Ising chain, with J₁, J₂, J₃, K, L and h

An infinite chain has spins σ = ±1. The energy is the sum over i of w = J₁σᵢ₋₁σᵢ + J₂σᵢ₋₂σᵢ + J₃σᵢ₋₃σᵢ + Kσᵢ₋₃σᵢ₋₁σᵢ + Lσᵢ₋₄σᵢ₋₂σᵢ − hσᵢ. Bound the least energy per site, E₀, over all sequences, for (J₁, J₂, J₃, K, L, h) = (2, −2, 4, 8, 3, 25) and (8, 6, 5, 5, −2, 10).

A sequence is a walk v → v′ on 16 states, the last four symbols, and w(x) is the cost of appending x. For any function u, u(v′) − u(v) telescopes, so E₀ ≥ min [w + u(v′) − u(v)] over all steps. Any cycle's mean cost is an upper bound, and the best u reaches the minimum mean cycle.

For (2, −2, 4, 8, 3, 25), no step is cheaper than appending + to −−++, so E₀ ≥ 2 − 2 − 4 − 8 − 3 − 25 = −40. Howard's policy iteration chooses one step p from each state, at first the cheapest. It keeps the best cycle, reroutes the states that miss it, and solves u(v) = w − (cycle mean) + u(v′) along p. The next round takes the steps of least w + u(v′). The table gives each round's p, after rerouting, and its u.

v | w(+) | w(−) | p₁ | u₁ | p₂ | u₂ | p₃ | u₃
++++ | −10 | 10 | + | 0 | − | 25 | − | 0
+++− | −30 | 30 | + | −52 | + | 0 | + | −132/5
++−+ | −12 | 12 | + | −32 | + | 15 | + | −64/5
++−− | −32 | 32 | + | −84 | + | −32 | + | −292/5
+−++ | −34 | 34 | + | −30 | + | 12 | + | −86/5
+−+− | −22 | 22 | + | −38 | − | 11 | − | −14
+−−+ | −36 | 36 | + | −62 | + | −15 | + | −214/5
+−−− | −24 | 24 | + | −70 | + | −18 | + | −222/5
−+++ | −16 | 16 | + | −6 | − | 31 | + | 2/5
−++− | −36 | 36 | + | −58 | + | −6 | + | −162/5
−+−+ | −6 | 6 | + | −26 | + | 21 | + | −34/5
−+−− | −26 | 26 | + | −78 | + | −26 | + | −262/5
−−++ | −40 | 40 | + | −36 | + | 6 | + | −116/5
−−+− | −28 | 28 | + | −44 | + | 8 | + | −92/5
−−−+ | −30 | 30 | + | −56 | + | −9 | + | −184/5
−−−− | −18 | 18 | + | −64 | + | −12 | + | −192/5

Gaps are relative to the full range of the energy per site, from the minimum to the maximum mean cycle, 172/5.
Round 1: repeating (+) gives E₀ ≤ −10. The worst step, ++++ → +++−, gives E₀ ≥ 10 − 52 = −42, a gap of 93%.
Round 2: repeating (+++−) gives E₀ ≤ −15. The worst step, −+++ → ++++, gives E₀ ≥ −16 + 25 − 31 = −22, a gap of 20%.
Round 3: repeating (−++++) gives E₀ ≤ −82/5. Take u = u₃. Then no excess Δ = w + u(v′) − u(v) + 82/5 is negative:

v | u | Δ(+) | Δ(−)
++++ | 0 | 32/5 | 0
+++− | −132/5 | 0 | 72/5
++−+ | −64/5 | 0 | 136/5
++−− | −292/5 | 0 | 312/5
+−++ | −86/5 | 0 | 176/5
+−+− | −14 | 8/5 | 0
+−−+ | −214/5 | 0 | 384/5
+−−− | −222/5 | 0 | 232/5
−+++ | 2/5 | 0 | 28/5
−++− | −162/5 | 0 | 132/5
−+−+ | −34/5 | 0 | 76/5
−+−− | −262/5 | 0 | 252/5
−−++ | −116/5 | 0 | 236/5
−−+− | −92/5 | 0 | 52/5
−−−+ | −184/5 | 0 | 324/5
−−−− | −192/5 | 0 | 172/5

Δ vanishes along +++− → ++−+ → +−++ → −+++ → ++++ → +++−, which repeats (++++−), so E₀ = (J₁ + J₂ + J₃ − K − L − 3h)/5 = −82/5. No other cycle ties. A cheapest fault, …(++++−) +++− (++++−)…, pays 28/5 on −+++ → +++−. Now vary J₂ alone. As E₀ is concave, certificates at the crossings and limits (not shown) prove the whole table.

a ground state | E₀ | range
(+) | J₂ − 8 | J₂ ≤ −10
(++++−) | (J₂ − 80)/5 | −10 ≤ J₂ ≤ 5/2
(++++−−) | (−44 − J₂)/3 | 5/2 ≤ J₂ ≤ 4
(+++−−) | (−68 − 3J₂)/5 | 4 ≤ J₂ ≤ 34
(++−−) | −J₂ | J₂ ≥ 34

For (8, 6, 5, 5, −2, 10), no step is cheaper than appending + to −+−−, so E₀ ≥ −8 − 6 + 5 − 5 − 2 − 10 = −26.

v | w(+) | w(−) | p₁ | u₁ | p₂ | u₂
++++ | 12 | −12 | − | −8/3 | − | −18/7
+++− | −14 | 14 | + | 0 | + | 0
++−+ | 4 | −4 | − | 14/3 | − | 32/7
++−− | −22 | 22 | + | −62/3 | + | −142/7
+−++ | −8 | 8 | + | −16/3 | + | −36/7
+−+− | −14 | 14 | + | −2/3 | − | −6/7
+−−+ | −16 | 16 | + | −8 | + | −54/7
+−−− | −22 | 22 | + | −74/3 | + | −170/7
−+++ | 16 | −16 | − | −20/3 | − | −46/7
−++− | −10 | 10 | + | 4 | − | −6/7
−+−+ | 0 | 0 | + | 4 | + | 30/7
−+−− | −26 | 26 | + | −74/3 | + | −170/7
−−++ | −4 | 4 | + | −4/3 | + | −8/7
−−+− | −10 | 10 | + | 10/3 | − | −34/7
−−−+ | −20 | 20 | + | −12 | + | −82/7
−−−− | −26 | 26 | + | −86/3 | + | −198/7

Gaps are relative to the full range, 248/7.
Round 1: repeating (+−+++−) gives E₀ ≤ −28/3. The worst step, −−+− → −+−−, gives E₀ ≥ 10 − 74/3 − 10/3 = −18, a gap of 24%.
Round 2: repeating (+−−+++−) gives E₀ ≤ −66/7. Take u = u₂. Then no excess Δ = w + u(v′) − u(v) + 66/7 is negative:

v | u | Δ(+) | Δ(−)
++++ | −18/7 | 150/7 | 0
+++− | 0 | 0 | 22/7
++−+ | 32/7 | 26/7 | 0
++−− | −142/7 | 0 | 192/7
+−++ | −36/7 | 0 | 152/7
+−+− | −6/7 | 4/7 | 0
+−−+ | −54/7 | 0 | 198/7
+−−− | −170/7 | 0 | 192/7
−+++ | −46/7 | 206/7 | 0
−++− | −6/7 | 34/7 | 0
−+−+ | 30/7 | 0 | 30/7
−+−− | −170/7 | 0 | 248/7
−−++ | −8/7 | 0 | 96/7
−−+− | −34/7 | 60/7 | 0
−−−+ | −82/7 | 0 | 254/7
−−−− | −198/7 | 0 | 248/7

Δ vanishes along −+−− → +−−+ → −−++ → −+++ → +++− → ++−+ → +−+− → −+−−, which repeats (+++−+−−), so E₀ = (L − J₁ − J₂ − J₃ − 7K − h)/7 = −66/7. No other cycle ties. A cheapest fault, …(+++−+−−) +++−+−+++−+−− (+++−+−−)…, pays 4/7 on +−+− → −+−+. Now vary J₃ alone.

a ground state | E₀ | range
(+−−) | J₃ − 5 | J₃ ≤ −9/2
(++−+−−) | (J₃ − 24)/3 | −9/2 ≤ J₃ ≤ −3/2
(+++−+−−) | (−61 − J₃)/7 | −3/2 ≤ J₃ ≤ 11/2
(+++−+−) | (−23 − J₃)/3 | 11/2 ≤ J₃ ≤ 7
(+++−−) | (−29 − 3J₃)/5 | 7 ≤ J₃ ≤ 19/2
(+−) | −2 − J₃ | J₃ ≥ 19/2